Rydberg blockade on a 30-site patch of the honeycomb lattice, at detuning Δ = 0.5

30 atoms sit on a triangular grid of spacing 1 (dots are empty):
   .   .   .   1   2
 .   .   3   4   .   5
   6   7   .   8   9
10   .  11  12   .  13
  14  15   .  16  17
18   .  19  20   .  21
  22  23   .  24  25
26   .  27  28   .   .
  29  30   .   .   .
A radius of 2.3 blockades 127 pairs. No such pair may be doubly excited. In units of half the Rabi frequency, H = −Σ σˣᵢ − Δk on the allowed configurations, where k counts excited atoms and Δ = 0.5. Bound the lowest energy E₀.

Bounds, including those on Hψ/ψ, ⟨k⟩ and the cliques' levels, are rounded outwards (lower ones down, upper ones up). Widths come from the printed bounds.

Keeping the blockade only inside the cliques {1,2,4,5,8,9}, {3,12}, {6,7,10,11,14,15}, {13,16,17,21}, {18,19}, {20,24,25,28}, {22,23,26,27,29,30} enlarges the space, which can only lower the energy. Each clique is then a superatom whose drive grows as √size, with lowest level −(0.5 + √(0.25 + 4×6))/2 > −2.713, −(0.5 + √(0.25 + 4×4))/2 > −2.266 and −(0.5 + √(0.25 + 4×2))/2 > −1.687, so E₀ ≥ −3×2.713 − 2×2.266 − 2×1.687 = −16.045.

Off-diagonal elements are ≤ 0, so E₀ ≥ min Hψ/ψ for any ψ > 0 (Barta). The N(k) configurations with k excitations leave at most F(k) atoms free to be excited. Take ψ = 0.54ᵏ. Then Hψ/ψ (last column) is lowest for an excited set that leaves the most free:
k | N | such a set | its free atoms | F | −k/0.54 − 0.5k − 0.54F ≥
0 | 1 | {} | {1…30} | 30 | −16.2
1 | 30 | {2} | {3,6,7,10…30} | 24 | −15.32
2 | 308 | {2,3} | {10,13…30} | 19 | −14.97
3 | 1340 | {2,3,10} | {13,16,17,19…30} | 15 | −15.16
4 | 2473 | {2,3,10,13} | {19,20,22…30} | 11 | −15.35
5 | 1646 | {2,3,10,13,25} | {19,22,23,26,27,29,30} | 7 | −15.54
6 | 297 | {2,3,10,13,19,25} | {26,29,30} | 3 | −15.74
7 | 6 | {1,6,12,18,21,28,29} | {} | 0 | −16.47
So this ψ gives E₀ ≥ −16.47. From above, ψ = 0.45ᵏ weights the rows by N×0.2025ᵏ, mostly k = 0 (2.81%), k = 1 (17.08%), k = 2 (35.51%), k = 3 (31.28%), k = 4 (11.69%) and k = 5 (1.58%). The unrounded weights give ⟨k⟩ ≥ 2.369, so E₀ ≤ −(0.5 + 2/0.45)⟨k⟩ ≤ −11.71.

Now let ψ be any function of k. Barta gives E₀ ≥ −15.33 if every ratio r(k) = ψ(k+1)/ψ(k) has F(k)r(k) ≤ 15.33 − 0.5k − k/r(k−1). Rounding each down:
  r(0) = 15.33/30 → 0.511
  r(1) = (15.33 − 0.5 − 1/0.511)/24 → 0.5363
  r(2) = (15.33 − 1 − 2/0.5363)/19 → 0.5579
  r(3) = (15.33 − 1.5 − 3/0.5579)/15 → 0.5635
  r(4) = (15.33 − 2 − 4/0.5635)/11 → 0.5665
  r(5) = (15.33 − 2.5 − 5/0.5665)/7 → 0.5719
  r(6) = (15.33 − 3 − 6/0.5719)/3 → 0.6128
and finally 15.33 − 3.5 − 7/0.6128 ≈ 0.41 ≥ 0. This is a tridiagonal eigenproblem with squared off-diagonals (k+1)F(k) = 30, 48, 57, 60, 55, 42, 21. Rayleigh's upper bound replaces F(k) by its mean (k+1)N(k+1)/N(k), giving 30, 2²×308/30 ≈ 41.1, 3²×1340/308 ≈ 39.2, 4²×2473/1340 ≈ 29.5, 5²×1646/2473 ≈ 16.6, 6²×297/1646 ≈ 6.50, 7²×6/297 ≈ 0.990.

Or each excited atom brings its own factor:
atoms | neighbours | factor | true occupation ≈
2, 29 | 2: {1,4,5,8,9} | 0.58 | 0.21
1, 5, 26, 30 | 1: {2,3,4,5,8,9} | 0.58 | 0.10
6, 10, 21, 25 | 6: {3,7,10,11,14,15} | 0.63 | 0.13
3, 13, 18, 28 | 3: {1,4,6,7,8,11,12} | 0.8 | 0.17
4, 9, 22, 27 | 4: {1,2,3,5,7,8,9,11,12} | 0.33 | 0.04
7, 14, 17, 24 | 7: {3,4,6,8,10,11,12,14,15} | 0.35 | 0.06
8, 23 | 8: {1…5,7,9,11,12,13,16,17} | 0.23 | 0.02
11, 15, 16, 20 | 11: {3,4,6,7,8,10,12,14,15,16,19,20} | 0.35 | 0.04
12, 19 | 12: {3,4,7,8,9,11,13,15,16,17,19,20} | 0.48 | 0.06
Of the 6101 configurations, none is worse than the first of these three:
  {2,3,10,13,23,25} excited, none free: −3 − 1/0.58 − 2/0.8 − 2/0.63 − 1/0.23 ≥ −14.747
  none excited, all free: −6×0.58 − 4×0.8 − 4×0.33 − 4×0.63 − 8×0.35 − 2×0.23 − 2×0.48 ≥ −14.740
  {4,6,13,18,25,27} excited, none free: −3 − 2/0.33 − 2/0.63 − 2/0.8 ≥ −14.736
So E₀ ≥ −14.747, against −16.47 with one factor.

Barta's and Rayleigh's bounds, each optimized separately, with parameters counted after symmetry and widths relative to the 8.6341 that driving provably gains below −3.5:
  ψ(k), from the two tridiagonal eigenvalues (7 parameters): [−15.3248, −11.7604], 41%
  a factor per excited atom (9 parameters): [−14.7164, −12.0464], 31%
  × a function of k (15 parameters, 0.1 s): [−13.4669, −12.0669], 16%
  × a factor per free atom (23 parameters, 0.2 s): [−12.4760, −12.1281], 4.0%
  × pair factors at distance 2 in the blockade graph (60 parameters, 0.9 s): [−12.2996, −12.1302], 2.0%
  eigenvector (all 6101 configurations): [−12.1342, −12.1341]

Eigenvectors also give E₀ ≥ −11.4796 at Δ = 0.25 and −12.8475 at 0.75. By concavity in Δ, the ground state's ⟨k⟩ lies between 4(12.1341 − 11.4796) = 2.618 and 4(12.8475 − 12.1341) = 2.8536.